Weighted clusters for the spin-1/2 Heisenberg model on a bond-depleted diamond lattice, J = (0.8, −1, 0.8, 1)

Spins 1/2 sit on an infinite diamond lattice with 1/8 of its bonds removed. Its 3D cell has four sites (A1, A2, B1, B2), and B2(−1,0,0) is B2 shifted by (−1,0,0) cells. Each cell's seven bonds form four symmetry classes:
class 1, J₁ = 0.8: A1–A2 (making dimers)
class 2, J₂ = −1: A1–B2, A1–B2(−1,0,0), A2–B1, A2–B1(−1,0,0) (making chains)
class 3, J₃ = 0.8: B1–B2(0,0,−1) (making dimers)
class 4, J₄ = 1: A1–A2(0,1,0) (making dimers)
H = Σ J Sᵢ·Sⱼ counts each bond once, with ħ = 1. Bound the ground-state energy per site, e.

Bounds are rounded outwards (lower ones down, upper ones up). Unless stated otherwise, gaps and percentages come from the printed numbers.

Let c₁, c₂, c₃, c₄ be the means of ⟨S·S⟩ over each class. Then e = 0.2 c₁ − c₂ + 0.2 c₃ + 0.25 c₄. Adding angular momenta shows −c₂ ≥ −1/4 on a bond, c₃ ≥ −3/4 on a bond, c₄ ≥ −3/4 on a bond and c₁ + c₄ ≥ −1 on a two-arm star (A1, A2, A2(0,1,0)). Multiplying by 1, 0.2, 0.05 and 0.2 and summing gives e ≥ −0.6375.

Any state bounds e from above. These repeat a unit along the given cell vectors, perhaps with commuting or disjoint gates on top, so that interval arithmetic can evaluate them on the infinite lattice.
optimized unit | repeated by | e ≤
four unentangled spins | (1,0,0) (0,1,0) (0,0,1) | −0.4125 + 10⁻⁶
four spins with 7 commuting gates exp(−iθSᶻSᶻ), one a bond, in local axes | (1,0,0) (0,1,0) (0,0,1) | −0.4661
one 16-site cluster | (1,2,0) (1,0,1) (1,0,−1) | −0.4658
one 16-site cluster joined by one 4-site and one 3-site gate | (1,1,0) (1,−1,1) (1,−1,−1) | −0.4693

For Anderson's cluster bound, spread one cell's total couplings, 0.8 for c₁, −4 for c₂, 0.8 for c₃ and 1 for c₄, over the matching terms in a cluster, to make an operator W. Averaged over its symmetry copies, ⟨W⟩ = 4e in the ground state, so e ≥ λ/4 for its lowest eigenvalue λ. The weights can be tuned, and other terms added with weights that cancel over equivalent places, since neither changes that average. These are six of 50 clusters tried with tuned weights, each the best trade-off of bound and simplicity in its size range, except IV, picked as a weaker contrast:
I, A1 with its four neighbours and two further sites: A1, A2, A2(0,1,0), B2, B2(−1,0,0), B1(0,0,1), B1(−1,0,1)
II, A1 with its four neighbours and four further sites: A1, A2, A2(0,1,0), A1(0,−1,0), A1(0,1,0), B2, B2(−1,0,0), B1(0,0,1), B1(−1,0,1)
III, A1 with its four neighbours and six further sites: A1, A2, A2(0,1,0), A1(0,−1,0), A1(0,1,0), B2, B2(−1,0,0), A1(1,0,0), A1(−1,0,0), B1(0,0,1), B1(−1,0,1)
IV, a hexagon with six of its ten neighbours: A1, A2, B1, A2(1,0,0), A1(1,0,0), B2, B1(0,0,1), B2(0,0,−1), A1(0,−1,0), A2(0,1,0), A1(1,−1,0), A2(1,1,0)
V, B1 with its three neighbours and nine further sites: B1, B2(0,0,−1), A2, A2(1,0,0), A1(0,−1,0), A1(1,−1,0), B2(0,−1,0), A1(0,0,−1), A1(1,0,−1), A1, A1(1,0,0), A2(0,−1,0), A2(1,−1,0)
VI, a class-1 bond with its six neighbours and eight further sites: A1, A2, A1(0,−1,0), A2(0,1,0), B1, B2, B1(−1,0,0), B2(−1,0,0), A1(1,0,0), A1(−1,0,0), A2(1,0,0), A2(−1,0,0), B1(0,0,1), B2(0,0,−1), B1(−1,0,1), B2(−1,0,−1)

The table has certified lower bounds on e, with the number of free weights in brackets. The gap is from a row's best bound to the best trial state's energy, relative to that energy's magnitude, 0.4693.
cluster | sites | bonds by class | equal weights | tuned weights | added pair terms | added four-site terms | gap | seconds
I | 7 | 1+2+2+1 | −0.5319 | none free | −0.5319 (1) | none free | 13% | <0.1
II | 9 | 2+2+2+2 | −0.5470 | −0.5214 (2) | −0.5199 (5) | none free | 11% | 0.1
III | 11 | 2+4+2+2 | −0.5407 | −0.5115 (3) | −0.5097 (8) | −0.5097 (9) | 8.6% | 0.4
IV | 12 | 2+4+2+4 | −0.5195 | none free | −0.5192 (1) | none free | 11% | 0.2
V | 13 | 4+6+1+2 | −0.5177 | −0.5108 (3) | −0.5045 (14) | not run | 7.5% | 1
VI | 16 | 3+8+4+2 | −0.5519 | −0.5092 (2) | −0.5074 (6) | not run | 8.1% | 21
On V, tuned weights close 14% of the gap from −0.5177 and added pair terms 13%. The 11 sites of III beat the 12 of IV by 0.0095.

Number the sites of III from 1 to 11. Each row's terms share its weight evenly.
for | terms | equal weight | mean in a ground state of that W | tuned weight
c₁ | 1–2 | 0.4 | −0.209 | 0.6
c₁ | 3–5 | 0.4 | −0.594 | 0.2
c₂ | 1–6, 1–7 | −2 | 0.215 | −3.2
c₂ | 6–8, 7–9 | −2 | 0.240 | −0.8
c₃ | 6–10, 7–11 | 0.8 | −0.527 | 0.8
c₄ | 1–3 | 0.5 | −0.334 | 0.8
c₄ | 2–4 | 0.5 | −0.686 | 0.2
Equal weights let c₄ be −0.686 on 2–4 but −0.334 on the equivalent 1–3. Tuning gives these two terms the weights 0.20 and 0.80, and both means become −0.462 in a mixture of the tuned W's lowest states. For total Sᶻ = 1/2, 3/2, 5/2, 7/2, 9/2, W's lowest levels are −2.0460, −2.0460, −1.8558, −1.5667, −1.1387, and no other sector goes below the least of them. With these rounded weights, interval Cholesky factorization proves W ≥ −2.0461, so e ≥ −0.5116. The table's −0.5115 comes from a separate certificate, with the weights tuned to seven decimals.

That optimum still tells apart operators that the lattice makes equivalent. Added terms equalize the sets (a), (b) and (c) in turn, each the best of up to four tried, using four of the five further free weights.
set | added terms | mean just before its turn | weight
(a) | S·S on 1–10, 1–11 | −0.267 | 0.227
(a) | S·S on 8–10, 9–11 | −0.309 | −0.227
(b) | S·S on 1–4 | 0.210 | −0.184
(b) | S·S on 1–5 | 0.214 | −0.19
(b) | S·S on 2–3 | 0.221 | 0.374
(c) | S·S on 4–8, 4–9 | 0.229 | −0.147
(c) | S·S on 5–8, 5–9 | 0.240 | 0.147
The seven earlier weights are now 0.708, 0.092, −2.608, −1.392, 0.8, 0.851, 0.149. With this rounding, W ≥ −2.0387, so e ≥ −0.5097, a gain of 0.0019. With unrounded weights, the three steps bring 57%, 24% and 19% of the gain.

The best lower bound is the table's entry for V with added pair terms, whose certificate isn't printed. So −0.5045 ≤ e ≤ −0.4693, which is 0.0568 to 0.0920 below the unentangled state's −0.4125. Quantum Monte Carlo on 1536 sites at temperature 1/40 gives an uncertified −0.4780 ± 0.0001, 75% of the way from the lower bound to the upper.
uncertified mean | optimum of cluster V | best trial state | difference × coefficient in e
c₁ | −0.3906 | −0.3430 | 0.0095
c₂ | 0.2082 | 0.2067 | 0.0015
c₃ | −0.5124 | −0.4610 | 0.0103
c₄ | −0.4627 | −0.4075 | 0.0138
The last column adds up to 0.0351, which differs from cluster V's gap of 0.0352 owing to rounding.

Retuning cluster V, without added terms, at other values of J₃ gives these bounds, beside its uncertified means:
J₃ | e ≥ | c₁ | c₂ | c₃ | c₄
0.2 | −0.4425 | −0.40 | 0.23 | −0.34 | −0.46
0.4 | −0.4623 | −0.39 | 0.22 | −0.44 | −0.46
0.6 | −0.4855 | −0.39 | 0.22 | −0.49 | −0.47
1 | −0.5379 | −0.38 | 0.20 | −0.55 | −0.49
1.2 | −0.5662 | −0.38 | 0.19 | −0.58 | −0.50
1.6 | −0.6258 | −0.38 | 0.18 | −0.61 | −0.51
Used as a trial state at another J₃, the original ground state has energy e + (0.25 c₃)(J₃ − 0.8), which can't be below that row's bound. Since e ≤ −0.4693, J₃ = 0.2 gives c₃ ≤ (−0.4425 + 0.4693)/(−0.15) ≤ −0.178.